Relaxation rate of a birth–death process with inflow

A count n = 0, 1, 2, … rises by one at rate b(n) = 12 (inflow) and falls by one at rate d(n) = 4n + 8n/(n + 2) (decay + Michaelis–Menten removal). Bound the generator's gap Δ, with no cut-off on n.

Bounds are rounded outwards (lower ones down, upper ones up), and the constant B in Hardy's inequality is rounded up. Percentages come from the printed bounds.

For any observable f, the differences f(n+1) − f(n) decay under a tridiagonal matrix whose row n is −d(n), a(n) = b(n) + d(n+1), −b(n+1). Constants drop out, so its lowest level is Δ. A positive trial vector with successive ratios v(n) gives Chen's Barta-type bound Δ ≥ inf κ(n), κ = a(n) − d(n)/v(n−1) − b(n+1)v(n).
With v = 1, κ = (4n² + 20n + 40)/[(n + 2)(n + 3)], and runs 20/3, 16/3, 4.8, 68/15, 92/21, 30/7, …. Its infimum is the limit n → ∞, so Δ ≥ 4.
With v = 21/20, κ = (20n³ + 497n² + 2025n + 3822)/[105(n + 2)(n + 3)], and runs 91/15, 5.05, 167/35, 71/15, 4.80, 4.91, …. Its least value is at n = 3, so Δ ≥ 71/15.

From π(n+1)/π(n) = b(n)/d(n+1), the equilibrium π runs 0.140, 0.252, 0.252, 0.180, 0.101, 0.047, 0.019, 0.0066, 0.0021, …, with median 2. Hardy's inequality gives Δ ≥ 1/(4B), where B is the largest product of a tail's probability and the resistance Σ1/(πb) between it and the median. From the unrounded π, the largest on each side are 0.392 × 0.331 for n ≤ 1 and 0.177 × 0.794 for n ≥ 4. So Δ ≥ 1/(4 × 0.141) ≥ 1.77.

To force κ ≥ x, take p(n) = b(n+1)v(n) from the pivots p(n) = a(n) − x − b(n)d(n)/p(n−1):
n | b | d | a | p at x = 4.9, rounded down | at 5, up
0 | 12 | 0 | 56/3 | 13.76 | 13.67
1 | 12 | 20/3 | 24 | 13.28 | 13.15
2 | 12 | 12 | 28.8 | 13.05 | 12.85
3 | 12 | 16.8 | 100/3 | 12.98 | 12.65
4 | 12 | 64/3 | 264/7 | 13.09 | 12.48
5 | 12 | 180/7 | 42 | 13.52 | 12.28
6 | 12 | 30 | 416/9 | 14.69 | 11.91
7 | 12 | 308/9 | 50.4 | – | 10.92
8 | 12 | 38.4 | 600/11 | – | 7.348
9 | 12 | 468/11 | 176/3 | – | −15.81
As p(6) ≥ (6/5)b(7), continue with v = 6/5. Then κ(7 + j) − 4.9 ≥ (20j³ + 461j² + 3259j + 6970)/[30(j + 9)(j + 10)] ≥ 0, so Δ ≥ 4.9. The pivot −15.81 shows that a finite block has a level at or below 5, so Δ ≤ 5.

The same two tests, with x optimized:
pivots kept | tail v | Δ ≥ | Δ ≤ | width over the best upper bound | seconds
2 | 21/20 | 4.73 | 12.1 | 148% | 0.08
4 | 11/10 | 4.84 | 6.99 | 43% | 0.08
6 | 21/20 | 4.9747 | 5.47 | 9.9% | 0.09
8 | 21/20 | 4.9797 | 5.066 | 1.7% | 0.09
10 | 21/20 | 4.98186 | 4.9914 | 0.19% | 0.09
12 | 21/20 | 4.98215 | 4.98285 | 0.014% | 0.09
14 | 51/50 | 4.98218 | 4.98222 | <0.001% | 0.09

So 4.98218 ≤ Δ ≤ 4.98222, a width of under 0.001% of the upper bound. Hardy reaches 36% of that bound, and v = 21/20 reaches 95%. The test function n has ⟨b⟩/Var n ≈ 12.0/2.39, about 1.01 times that bound (uncertified).